Ground-state energy in 11 dimensions of jellium with the Riesz repulsion 1/r¹⁰

Identical classical particles lie in 11 dimensions at mean density 1, with the pair energy v(r) = 1/r¹⁰. A uniform neutralizing background removes the k = 0 Fourier component. Bound e₀, the infimum of the energy per particle e over all periodic configurations, with any cell and any number of particles in it.

Bounds are rounded outwards (lower ones down, upper ones up). Gaps come from the printed bounds, and shares of the slack are rounded so that they add up.

The potential is a mixture of Gaussians, v = ∫ exp(−τr²) dμ with dμ = τ⁴ dτ/Γ(5). Each is positive and has a positive transform, so it contributes at least the larger of 0 and [(π/τ)^(11/2) − 1]/2, before the background is subtracted. So split v at τ = π into the narrow part s = Γ(5, πr²)/(Γ(5) r¹⁰) and the wide part w, with ŵ(k) = ∫₀^π (π/τ)^(11/2) exp(−π²k²/τ) dμ. Poisson summation gives
e = b + ½ Σ n s(r) + ½ Σ m ŵ(k),
where n is the mean number of partners at distance r, m ≥ 0 is the Bragg intensity at |k| > 0 (1 for each reciprocal vector of a lattice), and transforms use exp(−2πik·x). Both sums are nonnegative, as in Onsager's argument, so e₀ ≥ b = [−ŝ(0) − w(0)]/2 ≈ (−25.50164 − 2.550164)/2, which rounds down to −14.0260.

The lowest six of 10 crystals, with both sums taken over all shells and their tails bounded:
crystal | first two r (n) | ½ Σ n s | first two k (m) | ½ Σ m ŵ | e, at most
A₁₁⁺⁴ | 1.433 (132), 1.52 (440) | 0.992 | 1.396 (132), 1.612 (990) | 0.502 | −12.532
A₁₁⁺³ | 1.396 (132), 1.612 (990) | 1.028 | 1.433 (132), 1.52 (440) | 0.495 | −12.503
D₁₁⁺ | 1.414 (220), 1.658 (1024) | 1.0939 | 1.414 (220), 1.658 (1024) | 0.5273 | −12.404
A₁₁⁺⁶ | 1.357 (132), 1.487 (132) | 1.3444 | 1.345 (132), 1.648 (924) | 0.6171 | −12.064
A₁₁⁺² | 1.345 (132), 1.648 (924) | 1.380 | 1.357 (132), 1.487 (132) | 0.611 | −12.035
D₁₁ | 1.328 (220), 1.878 (5302) | 2.3393 | 1.065 (22), 1.506 (220) | 1.2384 | −10.448

The sums can't both be small. For any radial Schwartz function g, Σ n g(r) − Σ m ĝ(k) = ĝ(0) − g(0), so g ≤ s and ĝ ≥ −ŵ give Cohn and Kumar's bound e₀ ≥ b + [ĝ(0) − g(0)]/2. One shell, the same in r and k, satisfies this identity for every cubic in x = πr² times e⁻ˣ if 8x² − 90x + 195 = 0 and n = m = eˣ/((4/11)x − 1). The larger root is x = 8.320, so r = 1.6274 and n = 2028. A cubic can thus gain at most (2028/2)(0.0006346 + 0.0003539), which rounds up to 1.01. With x = πr² and y = πk², the transform takes x, x², x³ times e⁻ˣ to 5.5 − y, 35.75 − 13y + y², 268.125 − 146.25y + 22.5y² − y³ times e⁻ʸ. So
g = (−0.156 + 0.0631x + 0.171x² − 0.0167x³) e⁻ˣ has
ĝ = (1.8266125 + 0.156275y − 0.20475y² + 0.0167y³) e⁻ʸ.
Interval arithmetic proves both inequalities for this pair, which gains 0.99130625: e₀ ≥ −13.04.

Optimized polynomials, verified in the same way. Gaps are relative to the correlation energy, 12.53, by which the upper bound undercuts the 0 of uncorrelated particles. The shells (uncertified) are the first with a weight over 0.001 in the relaxed optimum, the cheapest n, m ≥ 0 that obey Poisson's formula to that degree. No configuration need have them.
degree | r (n) | k (m) | lower bound | gap | seconds
3 | 1.627 (2028) | 1.627 (2028) | −13.024 | 3.9% | 0.08
7 | 1.567 (1186), 2.191 (3.42×10⁴) | 1.567 (1186), 2.191 (3.42×10⁴) | −12.823 | 2.3% | 0.1
11 | 1.552 (1038), 2.12 (2.03×10⁴) | 1.552 (1038), 2.119 (2.03×10⁴) | −12.775 | 1.9% | 0.1
19 | 1.547 (991), 2.093 (1.65×10⁴) | 1.547 (991), 2.093 (1.65×10⁴) | −12.759 | 1.8% | 0.2
31 | 1.547 (986), 2.089 (1.60×10⁴) | 1.547 (986), 2.089 (1.60×10⁴) | −12.758 | 1.8% | 0.2
So −12.758 ≤ e₀ ≤ −12.532.

On the A₁₁⁺⁴ crystal, the slack n (s − g)/2 or m (ŵ + ĝ)/2 of the last g is shared as 25.2% at r = 1.433, 2.1% at r = 1.52, 17.3% at r = 1.755, 39.4% at k = 1.396, 8.0% at k = 1.612, 3.6% at k = 1.974 and 4.4% farther out.